A bulk donor with Rashba coupling, in a Zeeman field

In effective atomic units, H = ½p² + 1.5(σ_xp_y − σ_yp_x) − σ_z − 1/r, with Pauli matrices σ. Enclose E, the lowest level with J_z = L_z + σ_z/2 = 3/2 and odd parity in z, in the 3D continuum.

Bounds, including intermediate ones, are rounded outwards (lower ones down, upper ones up). Gaps and percentages come from the printed numbers.

Without the attraction, H₀ has the lowest band ½p² − √((1.5p_y)² + (1.5p_x)² + 1²). At its minimum the spin makes an angle with the field whose cosine is 4/9, and the energy is E₀ = −1.5²/2 − 1²/4.5 = −97/72.

Absorbing the coupling into a matrix gauge field costs at most (2.25 + 2.25)/2, so the diamagnetic inequality in z > 0 gives E ≥ −0.125 − 2.25 − 1 = −3.375. Giving 0.095p² to the attraction puts its lowest level in this sector, n = 3, at −(1/18)/0.19. Then the band of H₀ − 0.095p² starts at −1.5²/1.62 − 0.81·1²/4.5 = −353/225. Together, E ≥ −1.8613. From above, the trial function r² e^(−λr) with nℓ, m, spin = 3d, 1, ↑ has ⟨H⟩ = 0.5λ² − (1/3)λ − 1, and λ = 0.33 gives E ≤ −1.0555.

To prove E ≥ ε, show that H − ε has no negative eigenvalue. For a share t of the kinetic energy, write H − ε = [t(p² + λ²)/2 − 1/r] + W. The bracket is diagonal in the Sturmians, which are Coulomb functions with the common exponent λ and ⟨1/r⟩ = 1. Its entries are tλn − 1, with n = radial nodes + ℓ + 1, so only the first few are negative. If W ≥ 0, then W ≥ WP(PWP)⁻¹PW for any projector P (Aronszajn), and with P on a few Sturmians that leaves a finite matrix. For one function φ, with w = ⟨s, Wφ⟩ on each Sturmian s, the determinant changes sign, so that one negative eigenvalue is lifted, if ⟨φ, Wφ⟩ + Σw²/(tλn − 1) < 0. Sturmians left out of a table have w = 0.

Take t = 0.17, λ = 1.8 and ε = −1.82. Then the band of H₀ − 0.085p² starts at −1.5²/1.66 − 0.83·1²/4.5 ≥ −1.53987. That is at least ε + tλ²/2 = −1.5446, so W ≥ 0. For the single Sturmian φ with nℓ, m, spin = 3d, 1, ↑,
  Wφ = [4.482/r + 0.2 + 1.5(σ_xp_y − σ_yp_x) − σ_z]φ.
The table has each operator's element between s and φ at λ = 1. By scaling, w is their sum with the weights 0.2/1.8 ≈ 0.11111, 1.5 and −1/1.8 ≈ −0.55556, plus 4.482 for s = φ.
s (nℓ, m, spin) | overlap | σ_xp_y − σ_yp_x | σ_z | w | tλn − 1 | w²/(tλn − 1)
3d, 1, ↑ | 3 | 0 | 3 | 3.149 | −0.082 | −120.9
4d, 1, ↑ | −√6/2 | 0 | −√6/2 | 0.5443 | 0.224 | 1.323
4f, 2, ↓ | 0 | −√6 | 0 | −3.674 | 0.224 | 60.26
The last column and ⟨φ, Wφ⟩ = 3.149 add up to −56 < 0. That lifts the bracket's only negative entry, so E ≥ −1.82.

Now P takes all Sturmians with n ≤ N. The upper bound is Rayleigh–Ritz's in the same shells, with its own λ, and both are checked in interval arithmetic.
N | functions | λ | t | lower | upper | gap/binding | seconds, given λ
3 | 1 | 1.8 | 0.17 | −1.82 | −1.05 | 4.3 | 0.009
4 | 3 | 1.6 | 0.15 | −1.71 | −1.30 | 2.3 | 0.009
5 | 6 | 1.7 | 0.13 | −1.68 | −1.37 | 1.7 | 0.009
7 | 15 | 1.7 | 0.098 | −1.597 | −1.478 | 0.66 | 0.01
9 | 28 | 1.7 | 0.084 | −1.558 | −1.511 | 0.26 | 0.01
12 | 55 | 1.5 | 0.086 | −1.5323 | −1.5252 | 0.039 | 0.01
16 | 105 | 1.5 | 0.084 | −1.52824 | −1.52772 | 0.0029 | 0.02
22 | 210 | 1.5 | 0.084 | −1.5279550 | −1.5279472 | 4.3e-5 | 0.04
30 | 406 | 1.5 | 0.084 | −1.527951166 | −1.527951144 | 1.2e-7 | 0.2
The binding energy obeys 0.180728921 ≤ E₀ − E ≤ 0.180728944, and relative gaps use its lower end. The earlier lower bounds fall short of the best upper one by 1020% (diamagnetic inequality), 184% (shared kinetic energy) and 162% (one-function projection).

Perturbation theory from −1/18 adds −1 at first order, and −4.5 (ℓ = 3) at second order. Its total, −5.56, is below the best lower bound by 2230% of the binding energy.

Keeping only the lowest angular momenta, at N = 22 and the same λ, with t searched afresh:
max ℓ | its weight in ψ at N = 30 (uncertified) | lower | upper
2 | 0.2770 | −1.81 | −1.05
3 | 0.1306 | −1.71 | −1.31
4 | 0.2532 | −1.67 | −1.38
5 | 0.0868 | −1.609 | −1.461
6 | 0.1264 | −1.595 | −1.485

The best Ritz function's moments (uncertified), with the first trial's in brackets, are ⟨1/r⟩ ≈ 0.309 (0.110), ⟨r⟩ ≈ 3.87 (10.6), ⟨σ_xp_y − σ_yp_x⟩ ≈ −1.23 (0) and ⟨σ_z⟩ ≈ 0.453 (1.00).

Varying the Zeeman field:
Zeeman field | E₀ | binding at least | at most
0 | −1.125 | 0.17216 | 0.17217
0.5 | −85/72 | 0.17612 | 0.17613
1 | −97/72 | 0.18072 | 0.18073
2 | −145/72 | 0.17280 | 0.17281
4 | −4 | 0.08516 | 0.08517
So the binding energy isn't monotonic in it.

The sector's lowest level of H + gσ_z is concave in g, and its slope is the mean ⟨σ_z⟩. So the chords between lower bounds at ±g and E ≤ −1.527951144 enclose that mean.
g | lower at g | lower at −g | mean ≥ | ≤
0.3 | −1.411821674 | −1.683592957 | 0.38 | 0.52
0.03 | −1.514544662 | −1.541753591 | 0.446 | 0.461
0.003 | −1.526592684 | −1.529313607 | 0.4528 | 0.4542